Anisotropic Rabi model: which of two sectors lies lower

A doublet (σz = ±1, σ₊ = σ₋† = |↑⟩⟨↓|) couples to an untruncated oscillator a. In units of a's quantum,
H = a†a + 2.5σz + 0.2(aσ₊ + a†σ₋) + 1.5(a†σ₊ + aσ₋).
E₁ is the lowest energy among the states that H connects to |0,↓⟩ (no quanta), and E₂ the same for |0,↑⟩. Enclose E₂ − E₁.

Bounds are rounded outwards (lower ones down, upper ones up), and pivots are rounded down. Gaps come from the printed numbers.

First sector. aσ₊ annihilates |0,↓⟩, and a†σ₊ and a†σ₋ alternately generate |0,↓⟩, |1,↑⟩, |2,↓⟩, |3,↑⟩, |4,↓⟩, …. In this chain d(n) = ⟨n|H|n⟩ and β(n) = ⟨n−1|H|n⟩², counting sites from 0.
|2j,↓⟩: d(2j) = 2j − 2.5, β(2j) = 0.04(2j).
|2j+1,↑⟩: d(2j+1) = (2j+1) + 2.5 = 2j + 3.5, β(2j+1) = 2.25(2j+1).
Thus d = −2.5, 3.5, −0.5, 5.5, 1.5, 7.5, 3.5, 9.5, … and β = 0, 2.25, 0.08, 6.75, 0.16, 11.25, 0.24, 15.75, ….

Second sector. aσ₋ annihilates |0,↑⟩, and a†σ₋ and a†σ₊ alternately generate |0,↑⟩, |1,↓⟩, |2,↑⟩, |3,↓⟩, |4,↑⟩, ….
|2j,↑⟩: d(2j) = 2j + 2.5, β(2j) = 2.25(2j).
|2j+1,↓⟩: d(2j+1) = (2j+1) − 2.5 = 2j − 1.5, β(2j+1) = 0.04(2j+1).
Thus d = 2.5, −1.5, 4.5, 0.5, 6.5, 2.5, 8.5, 4.5, … and β = 0, 0.04, 4.5, 0.12, 9, 0.2, 13.5, 0.28, ….

In the first sector, ψ = (50, −12, 2, −1) has Σψ² = 2649 and Σdψ² = −6250 + 504 − 2 + 5.5 = −5742.5, and the links subtract 2(600√2.25 + 24√0.08 + 2√6.75) ≥ 1823.9, so ⟨H⟩ ≤ (−5742.5 − 1823.9)/2649 ≤ −2.856. For any weight q > 0, a link can lower the energy by at most qψ(n)² + (β/q)ψ(n−1)², by a completed square. So H ≥ diag R, with R(n) = d(n) − q(n) − β(n+1)/q(n+1) and q(0) = 0. In the second sector, q(2j) = 0.9(2j) and q(2j+1) = 0.05(2j+1) give
R(2j) = 2j + 2.5 − 0.9(2j) − 0.8 = 0.2j + 1.7,
R(2j+1) = 2j − 1.5 − 0.05(2j+1) − 2.5 = 1.9j − 4.05.
Beyond site 4, R(n) ≥ R(5) = −0.25 ≥ x = −2.19, so there the pivots of H − x, eliminated inwards by p(n) = d(n) − x − β(n+1)/p(n+1), are at least q(n). From q(5) = 0.25, rounding down:
p(4): 8.69 − 0.2/0.25 → 7.89
p(3): 2.69 − 9/7.89 → 1.549
p(2): 6.69 − 0.12/1.549 → 6.612
p(1): 0.69 − 4.5/6.612 → 0.009
p(0): 4.69 − 0.04/0.009 → 0.245
All are positive, so E₂ ≥ −2.19 > −2.856 ≥ E₁.

Conversely, for E₂, ψ = (2, −50, 16, −3, 1) has Σψ² = 2770 and Σdψ² = 10 − 3750 + 1152 + 4.5 + 6.5 = −2577, and the links subtract 2(100√0.04 + 800√4.5 + 48√0.12 + 3√9) ≥ 3485.3, so ⟨H⟩ ≤ (−2577 − 3485.3)/2770 ≤ −2.188. For E₁, q(2j) = 0.4(2j) and q(2j+1) = 0.9(2j+1) give
R(2j) = 2j − 2.5 − 0.4(2j) − 2.5 = 1.2j − 5,
R(2j+1) = 2j + 3.5 − 0.9(2j+1) − 0.1 = 0.2j + 2.5.
Beyond site 3, R(n) ≥ R(4) = −2.6 ≥ x = −2.858, and from q(4) = 1.6:
p(3): 8.358 − 0.16/1.6 → 8.258
p(2): 2.358 − 6.75/8.258 → 1.54
p(1): 6.358 − 0.08/1.54 → 6.306
p(0): 0.358 − 2.25/6.306 → 0.001
Hence 0.666 ≤ E₂ − E₁ ≤ −2.188 + 2.858 = 0.67.

With more digits, and the two gaps' sum relative to the splitting of about 0.668:
last site kept | E₁ | E₂ | both gaps/splitting | decided | time
1 | [−3.80, −2.85] | [−4.01, −1.50] | 5.2 | no | 6 ms
2 | [−3.04, −2.85] | [−2.264, −2.181] | 0.41 | yes | 5 ms
3 | [−2.856866, −2.856847] | [−2.233, −2.186] | 0.070 | yes | 7 ms
4 | [−2.8568631, −2.8568543] | [−2.18915, −2.18869] | 7.0e-4 | yes | 6 ms
5 | [−2.856856507, −2.856856478] | [−2.188737, −2.188712] | 3.7e-5 | yes | 7 ms
So 0.668119 ≤ E₂ − E₁ ≤ 0.668145 from the last row, against 1 without the coupling. The last row's upper states have ⟨a†a⟩ ≈ 0.0576 and ⟨σz⟩ ≈ −0.893, against ⟨a†a⟩ ≈ 1.10 and ⟨σz⟩ ≈ −0.810 (uncertified).

With the couplings scaled by λ:
λ | E₂ − E₁
0.25 | [0.976, 0.977]
0.5 | [0.907, 0.908]
0.75 | [0.802, 0.803]
1 | [0.668, 0.669]
1.25 | [0.514, 0.515]
1.5 | [0.346, 0.347]
2 | [0.0278, 0.0279]